A sum of squares for a Heisenberg magnet on a graph of five sites and seven bonds

Site i has spin sᵢ and spin vector Sᵢ (ħ = 1). Enclose the lowest eigenvalue E₀ of
  H = S₁·S₂ + S₁·S₃ + 2S₁·S₄ + S₂·S₅ + S₃·S₄ + 2S₃·S₅ + S₄·S₅, with all spins 1/2

Bounds are rounded outwards (lower ones down, upper ones up). Percentages come from the rounded numbers as printed.

The aim is to write the energy as a constant plus squares A†A, whose means cannot be negative. Write [i j] for 4Sᵢ·Sⱼ. For spins ½, [i j]² = 3 − 2[i j] and [i j][j k] + [j k][i j] = 2[i k]. H is unchanged by the site permutation (1 5)(3 4). Average the ground state over the group that this generates, and write ≃ between operators that then have equal means. Let K = 4H ≃ 2[1 2] + 2[1 3] + 4[1 4] + [3 4], and take
  A₁ = 1 − 3[1 2] − 7[2 4] + 2[3 4]
    A₁² = 187 − 24[1 2] − 112[2 4] − 4[3 4] + 42[1 4] − 12[1 2][3 4] − 28[2 3] ≃ 187 − 24[1 2] − 140[2 3] − 4[3 4] + 42[1 4] − 12[1 2][3 4]
  A₂ = 31 + 5[1 2] + 4[1 3] + 10[1 4] + [3 4]
    A₂² = 1387 + 260[1 2] + 236[1 3] + 428[1 4] + 140[3 4] + 40[2 3] + 100[2 4] + 10[1 2][3 4] ≃ 1387 + 260[1 2] + 236[1 3] + 428[1 4] + 140[3 4] + 140[2 3] + 10[1 2][3 4]
Let W = A₁² + A₂², and compare it with the energy term by term:
operator | coefficient in W | in 120K
[1 2] | −24 + 260 = 236 | 240
[1 3] | 236 | 240
[1 4] | 42 + 428 = 470 | 480
[3 4] | −4 + 140 = 136 | 120
[2 3] | −140 + 140 = 0 | 0
[1 2][3 4] | −12 + 10 = −2 | 0
1 | 187 + 1387 = 1574 | 0
So 120K ≃ W − 1574 + 4[1 2] + 4[1 3] + 10[1 4] − 16[3 4] + 2[1 2][3 4]. As ⟨W⟩ ≥ 0 and each bracket is −3 or 1, 4E₀ ≥ (−1574 − 12 − 12 − 30 − 16 − 6)/120 = −55/4 = −13.75.

For an upper bound, take 3a + b + c, where a = (1,4)(3,5), b = (1,2)(4,5), c = (1,3)(2,5) are products of singlets (↑↓ − ↓↑)/√2, with the free spin up. Between two of them, Sᵢ·Sⱼ is −3/4 or 3/4 times the overlap if their bonds link i to j in an odd or even number of steps, and otherwise 0. So
  ⟨a|H|a⟩ = (3/4)(−2 − 2) = −3
  ⟨a|b⟩ = 1/4, ⟨a|H|b⟩ = (3/16)(−1 − 1 − 2 − 1 + 1 − 2 − 1) = −21/16
  ⟨a|c⟩ = 1/4, ⟨a|H|c⟩ = (3/16)(−1 − 1 − 2 − 1 + 1 − 2 − 1) = −21/16
  ⟨b|H|b⟩ = (3/4)(−1 − 1) = −3/2
  ⟨b|c⟩ = 1/4, ⟨b|H|c⟩ = (3/16)(−1 − 1 − 2 − 1 + 1 − 2 − 1) = −21/16
  ⟨c|H|c⟩ = (3/4)(−1 − 1) = −3/2
and ⟨H⟩ = [9·(−3) + 6·(−21/16) + 6·(−21/16) − 3/2 + 2·(−21/16) − 3/2]/[9 + 6·(1/4) + 6·(1/4) + 1 + 2·(1/4) + 1] = −387/116 ≤ −3.3362.

Hence −3.4375 ≤ E₀ ≤ −3.3362, a gap of 3.0% of the trial energy's depth below the spectrum's mean (at 0). Numerically (uncertified) E₀ ≈ −3.3507, so the lower bound has 86% of the slack.